Choosing moments to bound the energy of a square antiprism in the Hubbard model

The eight sites have one orbital each, and the 16 bonds are 1–2–…–8, 1–3, 1–7, 1–8, 2–4, 2–8, 3–5, 4–6, 5–7 and 6–8. The Hamiltonian is H = −t Σ hᵢⱼ + U Σ nᵢ↑nᵢ↓, where hᵢⱼ = Σσ (c†ᵢσ cⱼσ + h.c.) hops along a bond. Here t = 1 and U = 6, so energies are in units of t.

E₀ is the lowest energy of this finite lattice model with seven electrons. Which of nine families of constraints raise a lower bound on it most cheaply?

Bounds are rounded outwards (lower ones down, upper ones up), and in the table of candidates, shares between 1.5% and 2% are rounded down. Unless stated otherwise, gaps and percentages come from the printed numbers.

The one-electron levels are −4, −1.414 (twice), 0, 1.414 (twice) and 2 (twice), so seven free electrons leave an open shell, with one in the orbital at 0, at a total of −13.66. With the interaction, the best determinant found gives E₀ ≤ −5.492, and a Lanczos vector of spin 1/2 over 3920 determinants gives E₀ ≤ −7.472. Their difference, 1.980, serves as the correlation energy.

A ground state chosen with total Sᶻ = ½ makes the matrix ⟨A†B⟩ positive semidefinite for A, B in any list of operators, and has ⟨A†(Σnᵢ − 7)⟩ = ⟨A†(Sᶻ − ½)⟩ = 0, so the least ⟨H⟩ under these conditions is a lower bound. The first list has 1, cᵢσ, nᵢ, nᵢ↑nᵢ↓, cᵢ↑cᵢ↓, the spins Sᵢ and their adjoints. Averaging over the 16 permutations of the sites that preserve H leaves 43 unknown moments, and the bound is −13.657, which up to rounding is no better than dropping the interaction. No state has the optimal moments found. They make site 1 empty, single and double with probabilities p₀ = 0.125, p₁ = 0.875 and p₂ = 0.000, for which Cauchy–Schwarz limits √(⟨h₁₂⟩² + ⟨h₁₃⟩² + ⟨h₁₇⟩² + ⟨h₁₈⟩²) to √(8p₁)(√p₀ + √p₂) = 0.94, yet they have √(0.957² + 0.750² + 0.750² + 0.957²) = 1.72.

At site 1 the equations of motion are
  [c₁↑, H] = −c₂↑ − c₃↑ − c₇↑ − c₈↑ + 6n₁↓c₁↑,
  [n₁↓c₁↑, H] = 6n₁↓c₁↑ − (n₁↓c₂↑ − S⁻₁c₂↓ + c†₂↓c₁↑c₁↓) − (n₁↓c₃↑ − S⁻₁c₃↓ + c†₃↓c₁↑c₁↓) − (n₁↓c₇↑ − S⁻₁c₇↓ + c†₇↓c₁↑c₁↓) − (n₁↓c₈↑ − S⁻₁c₈↓ + c†₈↓c₁↑c₁↓).
They suggest some of these nine candidates, each taken together with adjoints, spin-rotated images and i ↔ j:
- Hubbard operators: nᵢ↓cᵢ↑ on the 8 sites
- bond hops: c†ᵢσ cⱼσ′ on the 16 bonds
- spin-dressed electrons: Sᶻᵢcⱼ↑ + S⁻ᵢcⱼ↓ on the 16 bonds
- charge-dressed electrons: nᵢcⱼ↑ on the 16 bonds
- spin-dressed Hubbard operators: Sᶻᵢ(nⱼ↓ − ½)cⱼ↑ + S⁻ᵢ(nⱼ↑ − ½)cⱼ↓ on the 16 bonds
- distant spin dressings: Sᶻᵢcₖ↑ + S⁻ᵢcₖ↓ on the 12 pairs i, k two bonds apart
- distant charge dressings: nᵢcₖ↑ on the 12 pairs i, k two bonds apart
- three-site density matrices: ρ ⪰ 0 on the 32 connected triples
- stationarity conditions: ⟨[H, A†B]⟩ = 0, true of any eigenstate, for A and B of the form cᵢ↑ or nᵢ↓cᵢ↑

Each round tries every candidate left. The table gives the share of the remaining gap that it closes, and in brackets the moments that it adds. Of those that close at least 2% and a third of the round's largest share, the best per added moment is kept. A row ends when its family is kept. We stop after six rounds. Figures for sets whose bounds aren't printed use unrounded values.

candidate | round 1 | round 2 | round 3 | round 4 | round 5 | round 6
Hubbard operators | 77% (16)
bond hops | 64% (144) | 6% (140) | 3% (117) | 2% (102) | 7% (102)
spin-dressed electrons | 0% (109) | 51% (122)
charge-dressed electrons | 39% (99) | 13% (109) | 11% (180) | 10% (218) | 10% (306) | 8% (292)
spin-dressed Hubbard operators | 0% (120) | 26% (122) | 29% (184) | 31% (240)
distant spin dressings | 0% (72) | 11% (82) | 31% (148)
distant charge dressings | 1.7% (66) | 4% (76) | 3% (147) | 3% (166) | 9% (230) | 7% (220)
three-site density matrices | 55% (373) | 12% (357) | 8% (295) | 4% (274) | 12% (222) | 8% (195)
stationarity conditions | 0% (8) | 0% (8) | 0% (8) | 0% (8) | 0% (8) | 1% (4)

round | added | moments | largest block | seconds for the kept set | E₀ ≥ | gap/correlation energy
1 | Hubbard operators | 59 | 6 | 0.04 | −8.869 | 71%
2 | spin-dressed electrons | 181 | 12 | 0.2 | −8.154 | 34%
3 | distant spin dressings | 329 | 18 | 0.7 | −7.945 | 24%
4 | spin-dressed Hubbard operators | 569 | 26 | 1.7 | −7.798 | 16%
5 | bond hops | 671 | 26 | 2.4 | −7.774 | 15%
6 | three-site density matrices | 866 | 26 | 5.0 | −7.749 | 14%

The spin-dressed electrons work together with the Hubbard operators: they raise the bound by under 0.001 in round 1, but by 0.715 in round 2. Once the Hubbard operators are in, the gain from bond hops falls from 3.967 to 0.079. Leaving one family out of the final set multiplies its gap by 2.9 (Hubbard operators), 2.0 (spin-dressed electrons), 1.51 (distant spin dressings), 1.62 (spin-dressed Hubbard operators), 1.03 (bond hops) and 1.09 (three-site density matrices).

Here are some uncertified moments of the optima found, beside the symmetry-averaged trial state's. Spin correlations are left out where the energy needn't fix them yet.

moment | round 1 | round 2 | round 6 | trial state
⟨n₁↑n₁↓⟩ | 0.052 | 0.061 | 0.067 | 0.073
⟨h₁₂⟩ | 0.706 | 0.701 | 0.718 | 0.755
⟨h₁₃⟩ | 0.713 | 0.683 | 0.651 | 0.616
⟨S₁·S₂⟩ | – | −0.136 | −0.138 | −0.140
⟨S₁·S₃⟩ | – | −0.135 | −0.107 | −0.073

The mean occupations per one-electron orbital, each rounded on its own, are:

level | round 1 | round 2 | round 6 | trial state
−4.000 | 1.937 | 1.850 | 1.862 | 1.841
−1.414 | 1.660 | 1.671 | 1.671 | 1.719
0.000 | 1.014 | 1.186 | 1.069 | 0.973
1.414 | 0.315 | 0.158 | 0.201 | 0.198
2.000 | 0.050 | 0.152 | 0.163 | 0.176

With the multipliers checked in interval arithmetic, the families kept give −7.749 ≤ E₀ ≤ −7.472. For other values of U, here is the bracket with the first list and Hubbard operators, and the share of it that one more family closes.

U | −8 | −2 | 1 | 2 | 4 | 8 | 16
E₀ ≤ | −30.460 | −16.970 | −12.234 | −10.968 | −8.912 | −6.523 | −4.897
E₀ ≥ | −32.347 | −17.323 | −12.332 | −11.309 | −9.856 | −8.156 | −6.588
bond hops | 1% | 5% | 6% | 6% | 5% | 6% | 7%
spin-dressed electrons | 9% | 30% | 55% | 56% | 54% | 50% | 51%
charge-dressed electrons | 25% | 36% | 37% | 28% | 17% | 13% | 16%
spin-dressed Hubbard operators | 6% | 14% | 23% | 23% | 24% | 28% | 36%
distant spin dressings | 6% | 14% | 17% | 13% | 11% | 12% | 18%
distant charge dressings | 12% | 15% | 11% | 8% | 5% | 4% | 7%
three-site density matrices | 27% | 30% | 22% | 17% | 12% | 14% | 24%
stationarity conditions | 0% | 0% | 0% | 0% | 0% | 0% | 0%